The vorticity at which a superconducting disc nucleates in a non-uniform field

The linearized Ginzburg–Landau operator H = (−i∇ − A)² − 6r² acts on the continuum disc r < 1, with ∂ψ/∂r = 0 at r = 1. The field is B = 10 − 16r², plus a line of 2/3 flux quanta at the centre, where ψ vanishes, so A_φ = (2/3)/r + 5r − 4r³. Which angular factor e^(imφ) has the lowest level E, and what is E?

Bounds are rounded outwards (lower ones down, upper ones up). Gaps come from the printed numbers.

The enclosed flux is Φ = 2/3 + 5r² − 4r⁴ quanta, and sector m has the potential (m − Φ)²/r² − 6r². Since 2/3 ≤ Φ ≤ 107/48, any m < 0 or m > 3 has a higher potential everywhere than the nearer of those two, and can't be lowest. Put x = r² and write the radial function as r^|m − 2/3| f(x). For f > 0 obeying the boundary conditions, a sector's lowest level lies within the range of Hf/f (Barta). When its numerator and denominator are expanded in x^j(1 − x)^(n − j), with n the larger degree, Hf/f is a weighted mean of the ratios of their coefficients. Numerical solutions suggest separating the sectors at −1.5.

m = 2: Hf = [−12x f″ − 28f′ − (40 − 89x + 120x² − 48x³)f]/3, with f′(1) = −(2/3)f(1).
  f = 13 − 15x + 17x² − 14x³ + 6x⁴ − x⁵, f′ = −15 + 34x − 42x² + 24x³ − 5x⁴,
  Hf/f = (−100 + 397x − 1391x² + 2961x³ − 3866x⁴ + 3070x⁵ − 1481x⁶ + 408x⁷ − 48x⁸)/(39 − 45x + 51x² − 42x³ + 18x⁴ − 3x⁵).
The ratios are −100/39 ≈ −2.564, −403/267 ≈ −1.509, −1412/828 ≈ −1.705, −2648/1503 ≈ −1.762, −3031/1728 ≈ −1.754, −2309/1278 ≈ −1.807, −1185/591 ≈ −2.005, −370/156 ≈ −2.372, −50/18 ≈ −2.778, all below −1.5.

m = 0: Hf = [−12x f″ − 20f′ + (20 + 41x − 120x² + 48x³)f]/3, with f′(1) = −(1/3)f(1).
  f = 4 − x, f′ = −1,
  Hf/f = (100 + 144x − 521x² + 312x³ − 48x⁴)/(12 − 3x).
The ratios are 100/12 ≈ 8.33, 544/45 ≈ 12.09, 511/63 ≈ 8.11, 102/39 ≈ 2.62, −13/9 ≈ −1.44, all above −1.5.

m = 1: Hf = [−12x f″ − 16f′ − (10 − 65x + 120x² − 48x³)f]/3, with f′(1) = −(1/6)f(1).
  f = 13 − 7x + 16x² − 13x³ + 3x⁴, f′ = −7 + 32x − 39x² + 12x³,
  Hf/f = (−18 + 19x − 615x² + 2010x³ − 3131x⁴ + 2523x⁵ − 984x⁶ + 144x⁷)/(39 − 21x + 48x² − 39x³ + 9x⁴).
The ratios are −18/39 ≈ −0.46, −107/252 ≈ −0.42, −879/741 ≈ −1.19, −1410/1251 ≈ −1.13, −1491/1278 ≈ −1.17, −1053/777 ≈ −1.36, −378/258 ≈ −1.47, −52/36 ≈ −1.44, all above −1.5.

m = 3: Hf = [−12x f″ − 40f′ − (70 − 113x + 120x² − 48x³)f]/3, with f′(1) = −(7/6)f(1).
  f = 23 − 38x + 37x² − 21x³ + 5x⁴, f′ = −38 + 74x − 63x² + 20x³,
  Hf/f = (−90 + 1411x − 5612x² + 9795x³ − 8987x⁴ + 4861x⁵ − 1608x⁶ + 240x⁷)/(69 − 114x + 111x² − 63x³ + 15x⁴).
The ratios are −90/69 ≈ −1.30, 781/369 ≈ 2.12, 964/876 ≈ 1.10, −250/1197 ≈ −0.21, −857/1008 ≈ −0.85, −175/516 ≈ −0.34, 109/147 ≈ 0.74, 10/18 ≈ 0.56, all above −1.5.

So the ground state has m = 2. Polynomials fitted to flatten Hf/f about the numerical energies, checked exactly, for it and for m = 1, which lies about 0.898 higher:
degree | E ≥ | E ≤ | m = 1 level ≥ | ≤ | E's gap/splitting | seconds
3 | −3.4 | −0.9 | −1.8 | −0.5 | 2.8 | 0.01
4 | −2.31 | −1.84 | −1.179 | −1.138 | 0.52 | 0.02
6 | −2.069 | −2.046 | −1.166 | −1.152 | 0.026 | 0.02
8 | −2.05753 | −2.05699 | −1.15925 | −1.15909 | 6.0e-4 | 0.03
11 | −2.0572575 | −2.0572559 | −1.15916889 | −1.15916844 | 1.8e-6 | 0.05

The candidate sectors' lowest levels are about 4.831 (m = 0), −1.159 (m = 1), −2.057 (m = 2) and 0.229 (m = 3).

The lowest sector as B is scaled, with the flux line fixed:
factor | m | lower | upper
0.3 | 1 | −2.8265 | −2.8264
0.55 | 1 | −2.5879 | −2.5878
0.85 | 2 | −1.9614 | −1.9613
1 | 2 | −2.0573 | −2.0572
1.1 | 2 | −2.0429 | −2.0428
So E is lower at factor 1 than at 0.85, although the field is stronger.